Weighted Anderson clusters for a spin-½ Heisenberg strip with two sites, three triangles and one square per cell

Each cell n ∈ ℤ has spins aₙ and bₙ of length ½ (ħ = 1), and

H = Σₙ [−2 (aₙ·bₙ + bₙ·aₙ₊₁) + aₙ·aₙ₊₁ + aₙ·bₙ₊₁ + bₙ·aₙ₊₂].

Bound the ground-state energy per cell, e, by sharing each coupling among its copies in a finite cluster, equally and then optimally.

Gaps come from the printed, rounded bounds.

If the translates of K add up to H, then e is at least K's lowest level. All bounds are verified and rounded outwards. On the consecutive sites b₁, a₂, b₂, a₃, b₃ (written b₁…b₃), equal shares give

K = −a₂·b₂ − a₃·b₃ − b₁·a₂ − b₂·a₃ + a₂·a₃ + a₂·b₃ + b₁·a₃.

The sectors of K begin at −2.118 for total spin ½ (5 multiplets), −1.531 for 3/2 (4) and −0.25 for 5/2 (1). The lowest is a root of 64λ³ − 16λ² − 260λ + 129. So e ≥ −2.118.

The lowest multiplet has ⟨a₂·b₂⟩ = 0.06 and ⟨a₃·b₃⟩ = 0.22; ⟨b₁·a₂⟩ = 0.22 and ⟨b₂·a₃⟩ = 0.06. To first order, moving part of a negative coupling to a copy with a lower mean raises the level. Optimizing and rounding gives

K = −(5/3) a₂·b₂ − (1/3) a₃·b₃ − (1/3) b₁·a₂ − (5/3) b₂·a₃ + a₂·a₃ + a₂·b₃ + b₁·a₃.

The sectors of K begin at −(2 + √481)/12 ≈ −1.9943 for total spin ½, −1.339 for 3/2 and −0.25 for 5/2. So e ≥ −1.995.

Matrix-product states of bond dimension χ give e ≤ −1.238 (χ = 2), −1.381 (χ = 4), −1.435 (χ = 8), −1.447 (χ = 16), −1.454 (χ = 32) and −1.456 (χ = 48). For 12 of the 20 clusters tried, picked by their results, the table has the lower bound with equal shares, that level's total spin, and the bound with optimized shares. A gap is the distance to −1.456 as a fraction of |e| ≈ 1.456.

cluster | spins | states | equal shares | total spin | gap | optimized | gap | time
a₁…a₃ | 5 | 32 | −2 | ½ | 37% | −1.995 | 37% | 0.02 s
a₁…b₃ | 6 | 64 | −2.017 | 0 | 39% | −1.995 | 37% | 0.02 s
b₁…b₄ | 7 | 128 | −1.826 | ½ | 25% | −1.615 | 11% | 0.05 s
a₁…b₄ | 8 | 256 | −1.688 | 1 | 16% | −1.589 | 9.1% | 0.2 s
b₁…b₅ | 9 | 512 | −1.650 | 3/2 | 13% | −1.567 | 7.6% | 0.1 s
a₁…b₅ | 10 | 1024 | −1.615 | 1 | 11% | −1.565 | 7.5% | 0.6 s
a₁…a₆ | 11 | 2048 | −1.611 | ½ | 11% | −1.556 | 6.9% | 2 s
b₁…a₇ | 12 | 4096 | −1.629 | 0 | 12% | −1.556 (unconverged) | 6.9% | 9 s
a₁…a₇ | 13 | 8192 | −1.585 | ½ | 8.9% | −1.530 | 5.1% | 11 s
b₁…b₇ | 13 | 8192 | −1.612 | ½ | 11% | −1.528 | 4.9% | 8 s
a₁…b₇ | 14 | 16384 | −1.570 | 1 | 7.8% | −1.515 | 4.1% | 14 s
b₁…a₈ | 14 | 16384 | −1.570 | 1 | 7.8% | −1.515 | 4.1% | 13 s

So −1.515 ≤ e ≤ −1.456. The lower bound comes from the row b₁…a₈, whose shares are listed below. Optimized, b₁…b₅ already beats the −1.570 of 14 spins with equal shares. On a₁…a₆ optimizing gains 0.055. With the rest kept equal, reweighting aₙ·bₙ and bₙ·aₙ₊₁ alone recovers 5% of the unrounded gain; aₙ·aₙ₊₁, aₙ·bₙ₊₁ and bₙ·aₙ₊₂ alone, 83% (separate gains need not add up).

On b₁…a₈, the rounded shares below, listed from left to right, prove e ≥ −1.515. At the optimum, some state of the lowest level gives all copies of a term one mean. The means are uncertified.

term | copies' means at equal shares | new shares | common mean at the optimum | trial state
aₙ·bₙ | 0.13, 0.16, 0.12, 0.14, 0.13, 0.14 | −0.17, −0.4, −0.53, −0.44, −0.41, −0.05 | 0.131 | 0.130
bₙ·aₙ₊₁ | 0.22, 0.09, 0.12, 0.14, 0.12, 0.12, 0.13 | −0.02, −0.24, −0.37, −0.57, −0.43, −0.33, −0.04 | 0.131 | 0.130
aₙ·aₙ₊₁ | −0.24, −0.13, −0.15, −0.15, −0.19, −0.17 | 0.12, 0.17, 0.27, 0.25, 0.19, 0 | −0.163 | −0.162
aₙ·bₙ₊₁ | −0.50, −0.43, −0.30, −0.39, −0.53 | 0.12, 0.3, 0.1, 0.3, 0.18 | −0.412 | −0.387
bₙ·aₙ₊₂ | −0.41, −0.54, −0.32, −0.28, −0.53, −0.49 | 0.15, 0.07, 0.3, 0.33, 0.03, 0.12 | −0.414 | −0.387

Periodic rings have the uncertified energies per cell −1.5536 for 6 cells (below [−1.515, −1.456]), −1.4514 for 7 (above) and −1.3995 for 8 (above).

With coupling J on aₙ·aₙ₊₁, aₙ·bₙ₊₁ and bₙ·aₙ₊₂, the cluster b₁…b₃ has these rounded best shares. The upper bounds use χ ≤ 16.

J | equal-share bound | shares of aₙ·bₙ | bₙ·aₙ₊₁ | e ≥ | e ≤
0.25 | −0.963 | −1.5, −0.5 | −0.5, −1.5 | −0.897 | −0.853
0.5 | −1.344 | −1.5, −0.5 | −0.5, −1.5 | −1.256 | −1.001
1.5 | −2.904 | −11/6, −1/6 | −1/6, −11/6 | −2.744 | −1.918
2 | −3.695 | −2, 0 | 0, −2 | −3.5 | −2.396